Which operators carry a lower bound: two C–H σ bonds and one lone pair of the molecule C=CC(C)N

The molecule C₄H₉N (SMILES C=CC(C)N, with its heavy atoms numbered from the left). Bond lengths in Å: C4–H10, C4–H12 1.09. We keep 6 electrons in 5 localized RHF/6-31G orbitals, and freeze the other 34. Filled in the mean field: 1 = σ(C4–H12), 2 = σ(C4–H10), 3 = sp(N). Empty: 4 = σ*(C4–H12), 5 = σ*(C4–H10).

Let a_p and b_p remove an up and a down electron from orbital p, and E_pq = a_p†a_q + b_p†b_q. Then H = Σ h_pq E_pq + ½ Σ (pq|rs) (E_pq E_rs − δ_qr E_ps) is defined by these rounded integrals, with h_pq = h_qp and (pq|rs) = (qp|rs) = (rs|pq). Any others are set to zero. That can drop small repulsion integrals, apart from their mean field, which we add to h. With that and the rounding, this H is only a model of the active space. Energies are in millihartree.
h11 = −2525, h22 = −2552, h33 = −1983, h44 = −1663, h55 = −1675, h12 = −148, h13 = 4, h14 = −191, h15 = −62, h24 = −58, h25 = −174, h34 = 1, h35 = 6, h45 = −33
(11|11) = 678, (11|22) = 408, (11|33) = 197, (11|44) = 631, (11|55) = 414, (22|22) = 681, (22|33) = 214, (22|44) = 419, (22|55) = 633, (33|33) = 713, (33|44) = 195, (33|55) = 208, (44|44) = 634, (44|55) = 425, (55|55) = 636
(12|12) = 18, (14|14) = 158, (15|15) = 20, (24|24) = 21, (25|25) = 158, (45|45) = 21
(11|12) = 20, (11|13) = −2, (11|14) = −8, (11|15) = 10, (11|23) = −3, (11|24) = 28, (11|25) = 95, (11|35) = −3, (11|45) = 8, (22|12) = 21, (22|14) = 96, (22|15) = 27, (22|23) = −7, (22|24) = 10, (22|25) = −6, (22|34) = 2, (22|35) = −6, (22|45) = 8, (33|12) = 2, (33|14) = 13, (33|15) = 2, (33|23) = 3, (33|25) = 3, (33|34) = −4, (33|35) = 10, (44|12) = 13, (44|13) = −2, (44|14) = −12, (44|15) = 6, (44|23) = −4, (44|24) = 21, (44|25) = 102, (44|35) = −4, (44|45) = 2, (55|12) = 14, (55|14) = 101, (55|15) = 20, (55|23) = −6, (55|24) = 5, (55|25) = −15, (55|35) = −5, (55|45) = 2
(12|14) = 7, (12|15) = 17, (12|24) = 17, (12|25) = 7, (12|45) = 16, (14|15) = 3, (14|23) = −2, (14|24) = −4, (14|25) = 41, (14|35) = −2, (14|45) = −4, (15|24) = 15, (15|25) = −4, (15|45) = 18, (23|25) = −2, (24|25) = 4, (24|45) = 18, (25|35) = −2, (25|45) = −5

E₀ is the lowest energy of this finite-basis H for 6 electrons with total spin 0. ⟨H⟩ is linear in the moments γ_pq = ⟨E_pq⟩ and Γ(pq|rs) = ⟨E_pq E_rs⟩ − δ_qr γ_ps, the spin-free one- and two-electron reduced density matrices (RDMs). As H is real, we can take the state to be real, with γ_pq = γ_qp and Γ(pq|rs) = Γ(rs|pq) = Γ(qp|sr). Minimizing ⟨H⟩ over all values of the moments that meet a chosen set of necessary conditions is a semidefinite program, and gives a lower bound (the variational 2-RDM method, or bootstrap).

Our operators are the excitations E_pq, the triplet excitations M_pq = √6 b_p†a_q, the singlet pairs S_pq = b_q a_p + b_p a_q, the triplet pairs T_pq = √6 a_q a_p, the hole pairs S† and T†, and c_p = √2 a_p and c†. The square roots only clear fractions. Averaging a state over all directions of its spin leaves γ and Γ unchanged, so we always do so, for trial states too. Then γ and Γ determine the averages of our operators' products. Normal ordering gives
⟨E_pq†E_rs⟩ = δ_pr γ_qs + Γ(qp|rs)
⟨M_pq†M_rs⟩ = 3δ_pr γ_qs − Γ(qp|rs) − 2Γ(qs|rp)
⟨S_pq†S_rs⟩ = Γ(pr|qs) + Γ(ps|qr)
⟨T_pq†T_rs⟩ = Γ(pr|qs) − Γ(ps|qr)
For holes, add 2δ_pq w_rs + 2δ_rs w_pq − δ_ps w_rq − δ_rq w_ps to each Γ(pq|rs), where w = δ − γ.

The N-representability conditions that we impose are:
- Sum rules, two for the number of electrons and one for the total spin: Σ γ_pp = 6, Σ_r Γ(pq|rr) = 5γ_pq and Σ_r Γ(pr|rq) = −γ_pq.
- Box bounds: 0 ≤ γ_pp ≤ 2, 0 ≤ Γ(pp|qq) ≤ 4, and any other γ is within ±1 and Γ within ±2.
- ⟨A†A⟩ ≥ 0 for each single operator A above.
- The square O†O has ⟨O†O⟩ ≥ 0 for every real combination O of the operators in a chosen basis, so that their moment matrix ⟨A†B⟩ is positive semidefinite. It has a block for each type of operator, and the constant 1 counts as type E. Complete blocks give the P (S, T), Q (S†, T†) and G (E, M) conditions.

This H is small enough to diagonalize, so we do that first. To make a trial state, we take the main kets of the exact lowest state, and optimize and round their amplitudes. This trial state, which we don't normalize, gives an upper bound. In its kets, pq creates the singlet pair a_p†b_q† + a_q†b_p†, and pp creates a_p†b_p†.
ψ = 500|11 22 33⟩ − 46|11 33 55⟩ − 46|22 33 44⟩ + 6|12 33 45⟩ + 5|33 44 55⟩ − 4|11 33 44⟩ − 4|12 33 44⟩ − 4|14 25 33⟩ − 4|22 33 55⟩ − 3|12 33 55⟩
Its energy is U ≈ −8839.778, and its correlation energy, counted from its first ket, is 32. The orbitals hold 1.98, 1.98, 2.00, 0.02 and 0.02 electrons. By the gap we mean U minus the lower bound, and by a gain or loss a rise or fall of the lower bound. We also use E₀ to judge our progress and decide when to stop.

We start with all 111 operators in the basis. The bound is then −8840.839, and the gap is 1.061. Adding the T1 and T2 conditions as well, ⟨O†O + OO†⟩ ≥ 0 for every cubic O, would leave 0.064. The question is which of our operators the bound needs, if we let the gap grow to a limit of about 5.9. Choices are made before rounding, and ties or very near ties are broken arbitrarily. Gains, losses and computed bounds follow from the rounded gaps, so a very small gain or loss shows as zero. Moments, matrix entries, weights and other diagnostics are each rounded from unrounded values, so they can disagree in the last digits, or show as zero when small. Numbers are computed in floating point unless they are called proved. Proved bounds are rounded outwards, and the windows between them come from the printed numbers, as do percentages. By the minimizer we mean the optimal moments, taken near their analytic centre if they aren't unique.

Leaving aside the smallest blocks:
block | operators | gap without it | gap with no other block
E | 26 | 26.63 | 32.1
M | 25 | 4.12 | 29.43
S | 15 | 1.875 | 1378
S† | 15 | 2.107 | 1207
T | 10 | 1.061 | 4807
T† | 10 | 1.062 | 4644

The dual solution is a certificate: it writes ⟨H⟩ as the bound plus nonnegative terms, such as weighted squares. A term's slack is its value in ψ, so the slacks add up to the gap and show where the bound, or ψ, falls short. In a tight certificate, an operator's square can therefore have a large weight only if the operator nearly annihilates ψ. A certificate's split into squares isn't unique, so squares that we quote in different places can come from different splits.

These are some of the certificate's main squares:
weight | operator | slack
437 | E14 + 0.14 E25 − 0.11 E44 − 0.11 E11 + … | 0.06
421 | E25 + 0.14 E44 + 0.13 E11 − 0.13 + … | 0.05
101 | E22 + 0.97 E55 − 0.82 E11 − 0.79 E44 + … | 0.49
87 | M14 + 0.25 M25 + 0.14 M44 + 0.12 M11 + … | 0.03
75 | M25 − 0.28 M44 − 0.25 M11 + 0.15 M55 + … | 0.06
32 | S22† + 0.67 S11† − 0.23 S12† + 0.1 S55† + … | 0.01
24 | S44 + 0.72 S55 + 0.32 S14 + 0.31 S25 + … | 0.02
The sum E11 + E44 counts the electrons in σ(C4–H12) and σ*(C4–H12) together, and that number fluctuates much less than its parts: its variance is 0.00070 in ψ, against 0.035 for E44 alone.
Since E25 takes an electron from the nearly empty σ*(C4–H10), it nearly annihilates ψ, and its square averages to only 0.018 there.
The sum E22 + E55 counts the electrons in σ(C4–H10) and σ*(C4–H10) together, and that number fluctuates much less than its parts: its variance is 0.00070 in ψ, against 0.035 for E22 alone.

We first remove the whole of blocks T, c and c†, which leaves a gap of 1.061. We then try removing each operator in turn, and drop E13, E23, E31, E32, E33, E43, M13, M23, M33, M43, M45, M53, M54, S13, S15, S23, S24, S33, S34, S35, S13†, S15†, S23†, S24†, S33†, S34†, S35†, T12†, T13†, T15†, T23†, T24†, T34†, T35† and T45†, which add little. That leaves a gap of 1.090. From here we remove one operator at a time. Removing an operator is like adding an infinite ε to its diagonal entry in the moment matrix. As ε grows, the bound falls at the rate Z, the operator's diagonal entry in the certificate's Gram matrix. But Z shrinks as other operators take over, at first over the range r = −Z/(dZ/dε). So Zr is a rough guide to the loss. It is usually too low, and far too low if the others can't take over fully. One extra solve gives Z and r for every operator, from the interior-point solver's Hessian on the central path at a barrier weight of gap/200. The first time, we try every removal by solving again. After that we try the four with the least Zr, five at random, and those that lost least when last tried. We take the one that loses least, and the tables show it with a random sample of the others that we tried.

Next we remove these, with the gap after each: S12† → 1.091; S45† → 1.095; S12 → 1.099; the constant → 1.103.

With 52 operators left, the gap is 1.103. We try 12 removals, and show 8.
operator | Z | r | Zr | loss
M11 | 26 | 0.00064 | 0.017 | 17.27
M15 | 3.3 | 0.0041 | 0.014 | 0.020
M24 | 3.8 | 0.0043 | 0.016 | 8.03
M42 | 0.0080 | 2.8 | 0.022 | 0.023
M44 | 29 | 0.0010 | 0.029 | 0.077
M51 | 0.0075 | 2.7 | 0.020 | 0.020
S14 | 17 | 0.00083 | 0.014 | 0.039
S45 | 5.8 | 0.0024 | 0.014 | 0.013
We remove S45, which takes a singlet pair from σ*(C4–H12) and σ*(C4–H10).
The new minimizer has Γ(15|42) = −0.0005 (0.0001 in ψ; coefficient 30 in ⟨H⟩, counting every term with this moment) and Γ(11|44) = 0.0007 (0.0017 in ψ). For A = S14, B = S25 and C = S45,
⟨A†A⟩ = Γ(11|44) + Γ(14|41) = 0.00114
⟨A†B⟩ = Γ(12|45) + Γ(15|42) = −0.00111, ⟨B†B⟩ = Γ(22|55) + Γ(25|52) = 0.00114
⟨A†C⟩ = Γ(14|45) + Γ(15|44) = 0.00057, ⟨B†C⟩ = Γ(24|55) + Γ(25|54) = 0.00035, ⟨C†C⟩ = Γ(44|55) + Γ(45|54) = 0.0026
So O = A + B − 0.3C has ⟨O†O⟩ = −0.00026, against 0.0020 in ψ.

With 51 operators left, the gap is 1.116. We try 12 removals, and show 8.
operator | Z | r | Zr | loss
E51 | 0.033 | 1.3 | 0.043 | 0.078
M11 | 25 | 0.00068 | 0.017 | 17.28
M12 | 0.32 | 0.043 | 0.014 | 3.99
M15 | 3.9 | 0.0049 | 0.019 | 0.218
M42 | 0.0075 | 2.7 | 0.020 | 0.021
M51 | 0.0071 | 2.6 | 0.018 | 0.018
S14 | 14 | 0.00083 | 0.012 | 0.036
S14† | 22 | 0.00090 | 0.020 | 0.021
We remove M51, which moves an electron from σ(C4–H12) to σ*(C4–H10) and flips its spin.

With 50 operators left, the gap is 1.134. We try 12 removals, and show 7.
operator | Z | r | Zr | loss
M11 | 24 | 0.00069 | 0.017 | 44.2
M15 | 2.9 | 0.0065 | 0.019 | 0.233
M21 | 0.58 | 0.048 | 0.028 | 8.82
M42 | 0.0057 | 3.4 | 0.019 | 0.018
S25 | 12 | 0.0010 | 0.012 | 0.031
S14† | 19 | 0.0010 | 0.019 | 0.022
S44† | 0.34 | 0.16 | 0.054 | 0.608
We remove M42, which moves an electron from σ(C4–H10) to σ*(C4–H12) and flips its spin. That makes E22 matter more: its loss rises from 2.07 to 3.03.
The new minimizer has Γ(22|34) = −0.014 (0.000 in ψ; coefficient 4 in ⟨H⟩). For A = M32, B = M11, C = M15 and D = M42,
⟨A†A⟩ = 3γ22 − 2Γ(22|33) − Γ(23|32) = 0.00007
⟨A†B⟩ = −Γ(11|23) − 2Γ(12|31) = 0.00023, ⟨B†B⟩ = 3γ11 − 3Γ(11|11) = 0.0020
⟨A†C⟩ = −2Γ(13|25) − Γ(15|23) = −0.00019, ⟨B†C⟩ = 3γ15 − 3Γ(11|15) = 0.0013, ⟨C†C⟩ = 3γ55 − 2Γ(11|55) − Γ(15|51) = 0.0069
⟨A†D⟩ = −2Γ(22|34) − Γ(23|42) = 0.0212, ⟨B†D⟩ = −Γ(11|24) − 2Γ(12|41) = 0.000, ⟨C†D⟩ = −2Γ(14|25) − Γ(15|24) = 0.122, ⟨D†D⟩ = 3γ22 − 2Γ(22|44) − Γ(24|42) = 5.89
So O = A − 0.2B + 0.2C − 0.01D has ⟨O†O⟩ = −0.00017, against 0.00042 in ψ.

With 49 operators left, the gap is 1.152. We try 11 removals, and show 6.
operator | Z | r | Zr | loss
M41 | 0.90 | 0.45 | 0.41 | 2.13
S14 | 13 | 0.0011 | 0.014 | 0.039
S25 | 12 | 0.0010 | 0.012 | 0.033
S44 | 24 | 0.0018 | 0.043 | 0.813
S14† | 17 | 0.0011 | 0.019 | 0.022
S55† | 0.41 | 0.15 | 0.062 | 0.604
We remove S14†, which puts a singlet pair into σ(C4–H12) and σ*(C4–H12).
The new minimizer has Γ(12|42) = −0.0014 (0.0000 in ψ; coefficient 34 in ⟨H⟩) and Γ(25|25) = −0.188 (−0.182 in ψ; coefficient 158 in ⟨H⟩). For A = S22†, B = S14† and C = S55†,
⟨A†A⟩ = 4 − 4γ22 + 2Γ(22|22) = 0.0364
⟨A†B⟩ = 2Γ(12|42) = −0.0027, ⟨B†B⟩ = 2 − γ11 − γ44 + Γ(11|44) + Γ(14|41) = 0.0012
⟨A†C⟩ = 2Γ(25|25) = −0.376, ⟨B†C⟩ = 2Γ(15|45) = 0.000, ⟨C†C⟩ = 4 − 4γ55 + 2Γ(55|55) = 3.96
So O = A + 0.9B + 0.1C has ⟨O†O⟩ = −0.0031, against 0.0019 in ψ.

With 48 operators left, the gap is 1.174. We try 13 removals, and show 5.
operator | Z | r | Zr | loss
E42 | 0.056 | 1.8 | 0.10 | 0.164
E53 | 0.019 | 3.3 | 0.063 | 0.046
M44 | 27 | 0.0010 | 0.027 | 0.077
S14 | 28 | 0.0028 | 0.078 | 0.301
S25† | 6.0 | 0.0020 | 0.012 | 0.033
We remove S25†, which puts a singlet pair into σ(C4–H10) and σ*(C4–H10).
The new minimizer has Γ(12|15) = −0.0018 (0.0000 in ψ; coefficient 34 in ⟨H⟩) and Γ(14|14) = −0.188 (−0.182 in ψ; coefficient 158 in ⟨H⟩). For A = S11†, B = S25† and C = S44†,
⟨A†A⟩ = 4 − 4γ11 + 2Γ(11|11) = 0.0363
⟨A†B⟩ = 2Γ(12|15) = −0.0037, ⟨B†B⟩ = 2 − γ22 − γ55 + Γ(22|55) + Γ(25|52) = 0.0012
⟨A†C⟩ = 2Γ(14|14) = −0.376, ⟨B†C⟩ = 2Γ(24|54) = 0.000, ⟨C†C⟩ = 4 − 4γ44 + 2Γ(44|44) = 3.96
So O = A + 0.9B + 0.1C has ⟨O†O⟩ = −0.0050, against 0.0020 in ψ.

With 47 operators left, the gap is 1.207. We try 14 removals, and show 8.
operator | Z | r | Zr | loss
E11 | 82 | 0.025 | 2.1 | 4.93
E42 | 0.054 | 1.8 | 0.10 | 0.163
E45 | 25 | 0.025 | 0.63 | 1.276
E51 | 0.045 | 1.6 | 0.072 | 0.126
E52 | 4.3 | 1.1 | 4.7 | 10.61
E53 | 0.020 | 3.4 | 0.068 | 0.047
M11 | 24 | 0.00074 | 0.018 | 44.4
M24 | 2.1 | 0.010 | 0.021 | 8.25
We remove E53, which moves an electron from sp(N) to σ*(C4–H10).
The new minimizer has Γ(14|14) = −0.188 (−0.182 in ψ; coefficient 158 in ⟨H⟩) and Γ(14|35) = 0.017 (0.000 in ψ; coefficient −4 in ⟨H⟩). For A = E14, B = E41, C = E52 and D = E53,
⟨A†A⟩ = γ44 + Γ(14|41) = 0.019267
⟨A†B⟩ = Γ(14|14) = −0.18774, ⟨B†B⟩ = γ11 + Γ(14|41) = 1.9816
⟨A†C⟩ = Γ(14|25) = −0.05308, ⟨B†C⟩ = Γ(14|52) = 0.0100, ⟨C†C⟩ = γ22 + Γ(25|52) = 1.981
⟨A†D⟩ = Γ(14|35) = 0.0172, ⟨B†D⟩ = Γ(14|53) = −0.002, ⟨C†D⟩ = γ23 + Γ(25|53) = −0.001, ⟨D†D⟩ = γ33 + Γ(35|53) = 1.98
So O = A + 0.095B + 0.026C − 0.01D has ⟨O†O⟩ = −0.000033, against 0.00040 in ψ.

With 46 operators left, the gap is 1.254. We try 10 removals, and show 6.
operator | Z | r | Zr | loss
E15 | 54 | 0.0033 | 0.18 | 0.692
M11 | 21 | 0.00089 | 0.019 | 49.9
M22 | 27 | 0.0010 | 0.027 | 68.1
M24 | 2.1 | 0.0093 | 0.020 | 8.26
M44 | 22 | 0.0013 | 0.029 | 0.083
M55 | 27 | 0.0012 | 0.032 | 0.082
We remove M55, which flips the spin in σ*(C4–H10).
The new minimizer has Γ(35|55) = 0.0025 (0.0000 in ψ; coefficient −10 in ⟨H⟩). For A = M35 and B = M55,
⟨A†A⟩ = 3γ55 − 2Γ(33|55) − Γ(35|53) = 0.000
⟨A†B⟩ = −3Γ(35|55) = −0.0076, ⟨B†B⟩ = 3γ55 − 3Γ(55|55) = 0.001
So O = A + 0.9B has ⟨O†O⟩ = −0.013, against 0.0029 in ψ.

With 45 operators left, the gap is 1.336. We try 13 removals, and show 7.
operator | Z | r | Zr | loss
E42 | 0.058 | 1.8 | 0.10 | 0.189
E44 | 74 | 0.017 | 1.3 | 2.46
E45 | 25 | 0.025 | 0.63 | 14.09
E51 | 0.054 | 1.9 | 0.10 | 0.190
M24 | 2.0 | 0.011 | 0.022 | 8.24
M34 | 30 | 0.0019 | 0.057 | 15.15
M35 | 42 | 0.0022 | 0.092 | 73.1
We remove E42, which moves an electron from σ(C4–H10) to σ*(C4–H12).
The new minimizer has Γ(14|14) = −0.189 (−0.182 in ψ; coefficient 158 in ⟨H⟩). For A = E14, B = E41, C = E52 and D = E42,
⟨A†A⟩ = γ44 + Γ(14|41) = 0.01945
⟨A†B⟩ = Γ(14|14) = −0.1892, ⟨B†B⟩ = γ11 + Γ(14|41) = 1.981
⟨A†C⟩ = Γ(14|25) = −0.0526, ⟨B†C⟩ = Γ(14|52) = 0.010, ⟨C†C⟩ = γ22 + Γ(25|52) = 1.98
⟨A†D⟩ = Γ(14|24) = 0.0261, ⟨B†D⟩ = γ12 + Γ(14|42) = 0.000, ⟨C†D⟩ = Γ(24|52) = 0.00, ⟨D†D⟩ = γ22 + Γ(24|42) = 1.96
So O = A + 0.1B + 0.026C − 0.013D has ⟨O†O⟩ = −0.00027, against 0.00024 in ψ.

With 44 operators left, the gap is 1.525. We try 13 removals, and show 6.
operator | Z | r | Zr | loss
E51 | 0.063 | 1.8 | 0.11 | 0.205
M21 | 0.72 | 0.054 | 0.039 | 9.32
M24 | 4.0 | 0.011 | 0.044 | 8.47
S25 | 31 | 0.0026 | 0.081 | 0.271
S44 | 24 | 0.0027 | 0.065 | 0.875
T25† | 47 | 0.0033 | 0.16 | 0.221
We remove E51, which moves an electron from σ(C4–H12) to σ*(C4–H10).
The new minimizer has Γ(25|25) = −0.189 (−0.182 in ψ; coefficient 158 in ⟨H⟩) and Γ(15|25) = 0.031 (0.012 in ψ; coefficient −8 in ⟨H⟩). For A = E25, B = E52, C = E41 and D = E51,
⟨A†A⟩ = γ55 + Γ(25|52) = 0.01970
⟨A†B⟩ = Γ(25|25) = −0.1895, ⟨B†B⟩ = γ22 + Γ(25|52) = 1.981
⟨A†C⟩ = Γ(14|25) = −0.0540, ⟨B†C⟩ = Γ(14|52) = 0.010, ⟨C†C⟩ = γ11 + Γ(14|41) = 1.98
⟨A†D⟩ = Γ(15|25) = 0.0315, ⟨B†D⟩ = γ12 + Γ(15|52) = 0.000, ⟨C†D⟩ = Γ(14|51) = 0.00, ⟨D†D⟩ = γ11 + Γ(15|51) = 1.96
So O = A + 0.1B + 0.03C − 0.016D has ⟨O†O⟩ = −0.00029, against 0.00039 in ψ.

With 43 operators left, the gap is 1.730. We try 12 removals, and show 9.
operator | Z | r | Zr | loss
E15 | 53 | 0.0035 | 0.19 | 5.71
M15 | 6.2 | 0.0072 | 0.045 | 3.21
M21 | 2.1 | 0.048 | 0.10 | 9.43
M24 | 5.2 | 0.0085 | 0.044 | 8.54
M52 | 1.1 | 0.71 | 0.78 | 4.69
S25 | 30 | 0.0028 | 0.084 | 0.241
S44† | 0.51 | 0.22 | 0.11 | 0.934
T14† | 56 | 0.0037 | 0.21 | 0.215
T25† | 48 | 0.0045 | 0.22 | 0.215
We remove T14†, which puts a triplet pair into σ(C4–H12) and σ*(C4–H12).
The new minimizer has Γ(12|45) = −0.0035 (−0.0010 in ψ; coefficient 32 in ⟨H⟩) and γ44 = 0.0197 (0.0184 in ψ). For A = T14† and B = T25†,
⟨A†A⟩ = 6 − 3γ11 − 3γ44 + Γ(11|44) − Γ(14|41) = 0.000
⟨A†B⟩ = Γ(12|45) − Γ(15|42) = −0.0051, ⟨B†B⟩ = 6 − 3γ22 − 3γ55 + Γ(22|55) − Γ(25|52) = 0.000
So O = A + B has ⟨O†O⟩ = −0.010, against 0.0008 in ψ.

Next we remove T25†, which leaves a gap of 1.945.

With 41 operators left, the gap is 1.945. We try 12 removals, and show 8.
operator | Z | r | Zr | loss
E11 | 90 | 0.030 | 2.7 | 7.58
M15 | 5.8 | 0.0074 | 0.043 | 3.01
M24 | 5.1 | 0.0076 | 0.039 | 8.33
S11 | 0.23 | 0.29 | 0.067 | 0.438
S14 | 63 | 0.0042 | 0.26 | 0.381
S22 | 0.19 | 0.38 | 0.072 | 0.447
S55 | 15 | 0.0033 | 0.050 | 0.696
S22† | 54 | 0.0020 | 0.11 | 1.09
We remove S14, which takes a singlet pair from σ(C4–H12) and σ*(C4–H12).
The new minimizer has Γ(12|45) = −0.008 (−0.001 in ψ; coefficient 32 in ⟨H⟩). For A = S14 and B = S25,
⟨A†A⟩ = Γ(11|44) + Γ(14|41) = 0.001
⟨A†B⟩ = Γ(12|45) + Γ(15|42) = −0.0058, ⟨B†B⟩ = Γ(22|55) + Γ(25|52) = 0.001
So O = A + B has ⟨O†O⟩ = −0.010, against 0.0018 in ψ.

With 40 operators left, the gap is 2.326. We try 10 removals, and show 6.
operator | Z | r | Zr | loss
E24 | 16 | 0.0047 | 0.075 | 1.07
E34 | 25 | 0.0017 | 0.043 | 9.24
E54 | 32 | 0.013 | 0.42 | 73.3
E55 | 79 | 0.018 | 1.4 | 66.5
S11 | 0.30 | 0.21 | 0.063 | 0.225
S25 | 7.1 | 0.0023 | 0.016 | 0.022
We remove S25, which takes a singlet pair from σ(C4–H10) and σ*(C4–H10).
The new minimizer has Γ(24|54) = −0.0022 (0.0000 in ψ; coefficient 36 in ⟨H⟩), Γ(14|14) = −0.190 (−0.182 in ψ; coefficient 158 in ⟨H⟩), Γ(11|11) = 1.98, Γ(12|15) = −0.001, Γ(22|55) = 0.0008, Γ(25|52) = 0.0005 and Γ(44|44) = 0.0192. For O = S25 + 0.9 S44 + 0.1 S11,
⟨O†O⟩ = [Γ(22|55) + Γ(25|52)] + 1.62Γ(44|44) + 0.02Γ(11|11) + 3.6Γ(24|54) + 0.4Γ(12|15) + 0.36Γ(14|14) = 0.0013 + 0.0311 + 0.0396 − 0.0079 − 0.0004 − 0.0684 = −0.0047, against 0.0035 in ψ.

With 39 operators left, the gap is 2.348. We try 10 removals, and show 6.
operator | Z | r | Zr | loss
E41 | 4.1 | 0.81 | 3.3 | 18.79
E44 | 77 | 0.022 | 1.7 | 6.32
S11 | 0.29 | 0.19 | 0.055 | 0.204
S22 | 0.21 | 0.22 | 0.046 | 0.224
S44 | 27 | 0.0018 | 0.049 | 0.299
S55 | 17 | 0.0019 | 0.032 | 0.299
We remove S11, which takes a singlet pair from σ(C4–H12). That makes S55† matter more: its loss rises from 0.88 to 40.7.

With 38 operators left, the gap is 2.552. We try 8 removals, and show 7.
operator | Z | r | Zr | loss
E12 | 57 | 0.017 | 1.0 | 1.54
E34 | 26 | 0.0016 | 0.042 | 9.29
M12 | 2.1 | 0.058 | 0.12 | 4.18
M14 | 63 | 0.0075 | 0.47 | 7.03
M34 | 25 | 0.0031 | 0.078 | 15.17
S22 | 0.17 | 0.30 | 0.051 | 0.106
S44 | 0.91 | 0.045 | 0.041 | 0.106
We remove S22, which takes a singlet pair from σ(C4–H10).

Next we remove these, with the gap after each: S44 → 2.658; S55 → 2.658; M44 → 3.05.

With 34 operators left, the gap is 3.05. We try 10 removals, and show 8.
operator | Z | r | Zr | loss
E12 | 60 | 0.015 | 0.90 | 1.21
E15 | 28 | 0.0040 | 0.11 | 109.4
E21 | 64 | 0.017 | 1.1 | 1.40
M15 | 16 | 0.021 | 0.34 | 3.52
M25 | 80 | 0.013 | 1.0 | 37.4
M31 | 22 | 0.0031 | 0.068 | 25.58
M32 | 19 | 0.0033 | 0.063 | 56.8
M34 | 20 | 0.0038 | 0.076 | 38.7
We remove E12, which moves an electron from σ(C4–H10) to σ(C4–H12).

Every removal that we try now would take the gap past our limit, so we stop. A check of all the removals shows that the cheapest, of E21, would raise it to 7.42. We end with these 33 operators, for which the bound is −8844.04 and the gap is 4.26:
Block E: all but the constant, E12, E13, E23, E31, E32, E33, E42, E43, E51 and E53
Block M: all but M13, M23, M33, M42, M43, M44, M45, M51, M53, M54 and M55
Block S†: S11†, S22†, S44†, S55†

Losses don't add. Two operators that can stand in for each other lose more together than the sum, and two that need each other lose less. We try a random 40 of the 368 pairs that share an orbital or a block. These are the three that lose most relative to the sum, the two that lose least, and three more at random:
A | B | without A | without B | without both
E14 | E54 | 82.4 | 145.0 | 294.9
E14 | M14 | 82.4 | 12.74 | 212.9
E15 | M15 | 110.8 | 3.33 | 281.3
E34 | M32 | 63.1 | 57.5 | 125.8
E35 | E41 | 114.0 | 19.11 | 125.2
E55 | M35 | 77.3 | 74.1 | 249.1
M12 | M24 | 73.4 | 94.1 | 99.8
M41 | M52 | 4.79 | 5.34 | 62.0

The sum-of-squares certificate for the conditions that we chose, rounded to rational numbers and verified in exact arithmetic, proves E₀ ≥ −8844.05. These are some of its main squares:
weight | operator | slack
289 | E25 + 0.24 E14 + 0.23 E44 − 0.2 E22 + … | 0.23
238 | E14 + 0.32 E55 − 0.3 E44 + 0.29 E22 + … | 0.18
175 | S11† + 0.1 S44† + 0.03 S55† + … | 0.28
165 | S22† + 0.1 S55† + 0.03 S44† | 0.35
52 | M14 + 0.61 M25 + 0.16 M15 − 0.11 M41 + … | 0.09
24 | M25 − 0.51 M15 + 0.15 M24 − 0.11 M52 + … | 0.06
Since E14 puts an electron into the nearly full σ(C4–H12), it nearly annihilates ψ, and its square averages to only 0.018 there.

With the trial state, we have proved −8844.05 ≤ E₀ ≤ −8839.77, a window of 4.28, or 13% of ψ's correlation energy. Our earlier diagonalization gave E₀ ≈ −8839.84, so the lower bound is off by 4.21 and the upper by 0.07.